Squares of differential operators for a quartic dispersion

(a) On the line, with p = −i d/dx, let H = p⁴ + 2px²p + (1/2)p² + 2x⁴ − (1/2)x². Enclose E₀, the infimum of ⟨H⟩.
(b) As in (a), with H = p⁴ + 2px²p + (1/2)p² + 2x⁴ − 2x².
(c) As in (a), with H = p⁴ + 2px²p + (1/2)p² + 2x⁴ − 3x².

Bounds are rounded outwards (lower ones down, upper ones up). Gaps and percentages come from the rounded numbers as printed.

(a) H is real, so take ψ real. Products are reduced by parts: ∫fψψ′ = −½∫f′ψ², ∫fψ′ψ″ = −½∫f′ψ′² and ∫fψψ″ = ∫(½f″ψ² − fψ′²).

The squares
  ‖ψ″ − x²ψ + ψ‖² = ⟨p⁴ + 2px²p − 2p² + x⁴ − 2x² − 1⟩
  ‖x²ψ − (1/2)ψ‖² = ⟨x⁴ − x² + 1/4⟩
  (5/2)‖ψ′ + xψ‖² = ⟨(5/2)p² + (5/2)x² − 5/2⟩
add up to ⟨H − 13/4⟩, so E₀ ≥ 13/4 = 3.25.

Mixing xψ′ into the squares does better:
  ‖ψ″ + (141/100)x²ψ + (219/100)xψ′ + (103/100)ψ‖² = ⟨p⁴ + (19761/10000)px²p − (17/4)p² + (19881/10000)x⁴ − (63591/10000)x² + 4063/2500⟩
  (119/10000)‖x²ψ + (121/119)xψ′ − (123/119)ψ‖² = ⟨(14641/1190000)px²p + (119/10000)x⁴ − (609/10000)x² + 7503/297500⟩
  (69/5950)‖xψ′ + (100/69)ψ‖² = ⟨(69/5950)px²p + 62/8211⟩
  (19/4)‖ψ′ + (106/95)xψ‖² = ⟨(19/4)p² + (2809/475)x² − 53/10⟩
  (3/475)‖xψ‖² = ⟨(3/475)x²⟩
These add up to ⟨H − 2513/690⟩, so E₀ ≥ 2513/690 > 3.642.

The state e^(−3x²/5) has ⟨p⁴⟩ = 27/25, ⟨px²p⟩ = 3/4, ⟨p²⟩ = 3/5, ⟨x⁴⟩ = 25/48 and ⟨x²⟩ = 5/12, so E₀ ≤ 27/25 + 3/2 + 3/10 + 25/24 − 5/24 = 557/150 < 3.714.

So 3.642 ≤ E₀ ≤ 3.714, a gap of 2.7% of the height above the least value of H's Weyl symbol (2.71). Numerically (uncertified) E₀ ≈ 3.6831. On the same scale the lower bounds 3.250 and 3.642 miss it by 16% and 1.5%, and the upper by 1.1%.

(b) The squares
  ‖ψ″ − x²ψ + ψ‖² = ⟨p⁴ + 2px²p − 2p² + x⁴ − 2x² − 1⟩
  ‖x²ψ − (4/5)ψ‖² = ⟨x⁴ − (8/5)x² + 16/25⟩
  (5/2)‖ψ′ + (4/5)xψ‖² = ⟨(5/2)p² + (8/5)x² − 2⟩
add up to ⟨H − 59/25⟩, so E₀ ≥ 59/25 = 2.36.

Mixing xψ′ into the squares does better:
  ‖ψ″ + (141/100)x²ψ + (219/100)xψ′ + (23/25)ψ‖² = ⟨p⁴ + (19761/10000)px²p − (403/100)p² + (19881/10000)x⁴ − (66693/10000)x² + 4129/2500⟩
  (119/10000)‖x²ψ + (121/119)xψ′ − (72/119)ψ‖² = ⟨(14641/1190000)px²p + (119/10000)x⁴ − (507/10000)x² + 1737/148750⟩
  (69/5950)‖xψ′ + (5/23)ψ‖² = ⟨(69/5950)px²p − 27/13685⟩
  (453/100)‖ψ′ + (154/151)xψ‖² = ⟨(453/100)p² + (17787/3775)x² − 231/50⟩
  (31/3775)‖xψ‖² = ⟨(31/3775)x²⟩
These add up to ⟨H − 1361/460⟩, so E₀ ≥ 1361/460 > 2.958.

The state e^(−x²/2) has ⟨p⁴⟩ = 3/4, ⟨px²p⟩ = 3/4, ⟨p²⟩ = 1/2, ⟨x⁴⟩ = 3/4 and ⟨x²⟩ = 1/2, so E₀ ≤ 3/4 + 3/2 + 1/4 + 3/2 − 1 = 3.

So 2.958 ≤ E₀ ≤ 3.000, a gap of 1.7% of the height above the least value of H's Weyl symbol (2.48). Numerically (uncertified) E₀ ≈ 2.9828. On the same scale the lower bounds 2.360 and 2.958 miss it by 25% and 1.0%, and the upper by 0.69%.

(c) The squares
  ‖ψ″ − x²ψ + (7/6)ψ‖² = ⟨p⁴ + 2px²p − (7/3)p² + x⁴ − (7/3)x² − 23/36⟩
  ‖x²ψ − (5/6)ψ‖² = ⟨x⁴ − (5/3)x² + 25/36⟩
  (17/6)‖ψ′ + (10/17)xψ‖² = ⟨(17/6)p² + (50/51)x² − 5/3⟩
  (1/51)‖xψ‖² = ⟨(1/51)x²⟩
add up to ⟨H − 29/18⟩, so E₀ ≥ 29/18 > 1.61.

The state e^(−x²/2) has ⟨p⁴⟩ = 3/4, ⟨px²p⟩ = 3/4, ⟨p²⟩ = 1/2, ⟨x⁴⟩ = 3/4 and ⟨x²⟩ = 1/2, so E₀ ≤ 3/4 + 3/2 + 1/4 + 3/2 − 3/2 = 5/2 = 2.5.

So 1.61 ≤ E₀ ≤ 2.50, a gap of 34% of the height above the least value of H's Weyl symbol (2.60). Numerically (uncertified) E₀ ≈ 2.478. On the same scale the lower bound misses it by 33%, and the upper by 0.85%.